SU(2) electrons at fillings 1/3, 4/5 and 3/2 of graphene's N = 2 Landau level, between two metal gates

Electrons with two degenerate flavours on the infinite plane are confined to graphene's N = 2 Landau level, with ν particles per flux quantum. Lengths are in magnetic lengths ℓ, and energies in e²/ℓ. Metal planes lie at distance 8 on both sides. The pair potential is v(r) = Σⱼ (−1)ʲ/√(r² + 256j²), summed over all integers j, with transform v̂(k) = 2π tanh(8k)/k. The level's form factor is F = 1 − (3/4)x + (1/16)x², with x = k². We bound ε, the least interaction energy per particle less the uniform mean field, over all flavour states, in this projected model.

Bounds are rounded outwards: lower ones and their terms down, and upper ones (the trial states' energies) up. Gaps and percentages come from the printed numbers.

The guiding centres Rⱼ have a structure factor s = ⟨|Σⱼ exp(ik·Rⱼ)|²⟩/N ≥ 0, averaged over angles and without the mean density's peak. Write x = k² and [f] = ∫s f exp(−x/2) dx. A particle has on average aₘ = 2ν − 2(−1)ᵐ + [Lₘ] ≥ 0 partners of relative angular momentum m, with Laguerre's Lₘ(x). Swapping a pair's flavours gives −(−1)ᵐ, so the SU(2) generators' structure factor, also nonnegative, has moments [Lₘ]′ = 3 − (3/2)aₘ for even m and −3 + (1/2)aₘ for odd m. Pairs of holes can't be negative in number either, so aₘ ≥ 12 − 12/ν for odd m and 4 − 4/ν for even m. With U = (1 − (3/4)x + (1/16)x²)² v̂/(4π), ε = ε₀ + [U]/2, where ε₀ = −½∫U exp(−x/2) dx = −0.31247, rounded down. Since s ≥ 0, any W ≤ U has [W] ≤ [U], and any Y ≥ 0 has [Y] ≥ 0. A certificate is a W whose moment the constraints bound from below. Interval arithmetic proves each inequality for all x > 0.

ν = 1/3.
W = 0.06985L₀ + 0.0453L₂ + 0.04L₃ + 0.0205L₄ + 0.0028L₅ = 0.17845 − 0.3066x + 0.3163x²/2 − 0.15x³/6 + 0.0345x⁴/24 − 0.0028x⁵/120 ≤ U
Y = 0.0001L₀ ≥ 0

x | 0.5 | 1 | 1.7 | 2.5 | 4 | 7 | 9.5 | 16.3
U | 0.2902 | 0.0488 | 0.0034 | 0.0742 | 0.2500 | 0.2665 | 0.0381 | 3.585
W | 0.0617 | 0.0064 | 0.0031 | 0.0636 | 0.2266 | 0.2659 | 0.0075 | 3.558
Y | 0.0001 | 0.0001 | 0.0001 | 0.0001 | 0.0001 | 0.0001 | 0.0001 | 0.0001

So [W] − [Y]′ = 0.1854 − 0.3569ν + 0.07a₀ + 0.0453a₂ + 0.04a₃ + 0.0205a₄ + 0.0028a₅, and ε ≥ −0.31247 + 0.03321 = −0.27926.

ν = 4/5. No short certificate was found that gains much.

ν = 3/2.
W = 0.053335L₀ + 0.0348L₂ + 0.02873L₃ + 0.01387L₄ + 0.00088L₅ = 0.131615 − 0.21567x + 0.21301x²/2 − 0.09301x³/6 + 0.01827x⁴/24 − 0.00088x⁵/120 ≤ U
Y = 0.00001L₀ ≥ 0

x | 0.5 | 1 | 1.6 | 2.4 | 4 | 9.2 | 9.6 | 15
U | 0.2902 | 0.0488 | 0.0006 | 0.0625 | 0.2500 | 0.0613 | 0.0312 | 1.876
W | 0.0485 | 0.0077 | 0.0006 | 0.0379 | 0.1683 | 0.0613 | 0.0295 | 1.512
Y | 0.00001 | 0.00001 | 0.00001 | 0.00001 | 0.00001 | 0.00001 | 0.00001 | 0.00001

So [W] − [Y]′ ≥ 0.00438 + 0.05335(a₀ − 4/3) + 0.0348(a₂ − 4/3) + 0.02873(a₃ − 4) + 0.01387(a₄ − 4/3) + 0.00088(a₅ − 4), and ε ≥ −0.31247 + 0.00219 = −0.31028.

Upper bounds come from Hartree–Fock states with full flavours and one partly filled. Uniform occupation f of a flavour gives its particles fε₀.

State | ν = 1/3 | ν = 4/5 | ν = 3/2
uniform occupation | −0.1041 | −0.2499 | −0.2603
stripes | −0.2282 (period 5.5) | −0.2828 (period 5.6) | −0.2935 (period 5.6)
triangular Wigner crystal | −0.2229 | −0.2906 (of holes) | −0.2851
triangular crystal of 2-particle bubbles | −0.2439 | −0.2821 (of holes) | −0.2924
triangular crystal of 3-particle bubbles | −0.2180 | −0.2645 (of holes) | −0.2929
triangular crystal of 4-particle bubbles | −0.1817 | – | −0.2902

Optimized lower bounds follow, first from the pair constraints up to a given m, and last with one group of them left out.

Constraints | ν = 1/3 | ν = 4/5 | ν = 3/2 | Time
s ≥ 0 alone | −0.3125 | −0.3125 | −0.3125 | –
m ≤ 1 | −0.3125 | −0.3125 | −0.3125 | 0.04 s
m ≤ 3 | −0.3014 | −0.3125 | −0.3121 | 0.04 s
m ≤ 5 | −0.2789 | −0.3125 | −0.3103 | 0.07 s
m ≤ 7 | −0.2789 | −0.3125 | −0.3101 | 0.2 s
m ≤ 11 | −0.2787 | −0.3124 | −0.3100 | 0.2 s
m ≤ 15 | −0.2787 | −0.3124 | −0.3100 | 0.2 s
m ≤ 19 | −0.2787 | −0.3124 | −0.3100 | 0.3 s
m ≤ 19 without aₘ ≥ 0 | −0.3125 | −0.3125 | −0.3100 | –
m ≤ 19 without the flavour channel | −0.2787 | −0.3124 | −0.3100 | –
m ≤ 19 without hole pairs | – | – | −0.3125 | –

With gaps relative to the best trial energy:
At ν = 1/3, −0.2787 ≤ ε ≤ −0.2439 (14%); at maximal polarization, the pair constraints of the one partly filled flavour give ε ≥ −0.2777.
At ν = 4/5, −0.3124 ≤ ε ≤ −0.2906 (7.5%); at maximal polarization, the pair constraints of the one partly filled flavour give ε ≥ −0.2966.
At ν = 3/2, −0.3100 ≤ ε ≤ −0.2935 (5.6%); at maximal polarization, the pair constraints of the one partly filled flavour give ε ≥ −0.3095.

The first amplitudes at the relaxations' optima are uncertified, and 0 means under 0.0005. They're left out for ν = 4/5.

m | 0 | 1 | 2 | 3 | 4 | 5 | 6 | 7
pseudopotential Vₘ | 0.461 | 0.316 | 0.311 | 0.264 | 0.210 | 0.163 | 0.137 | 0.119
ν = 1/3: aₘ with pair constraints | 0 | 0.69 | 0 | 0 | 0 | 0 | 1.35 | 5.46
in the best trial state | 0 | 1.04 | 0 | 0.37 | 0 | 1.08 | 0 | 1.63
ν = 3/2: aₘ with pair constraints | 1.33 | 4.62 | 1.33 | 4.00 | 1.33 | 4.55 | 2.70 | 4.00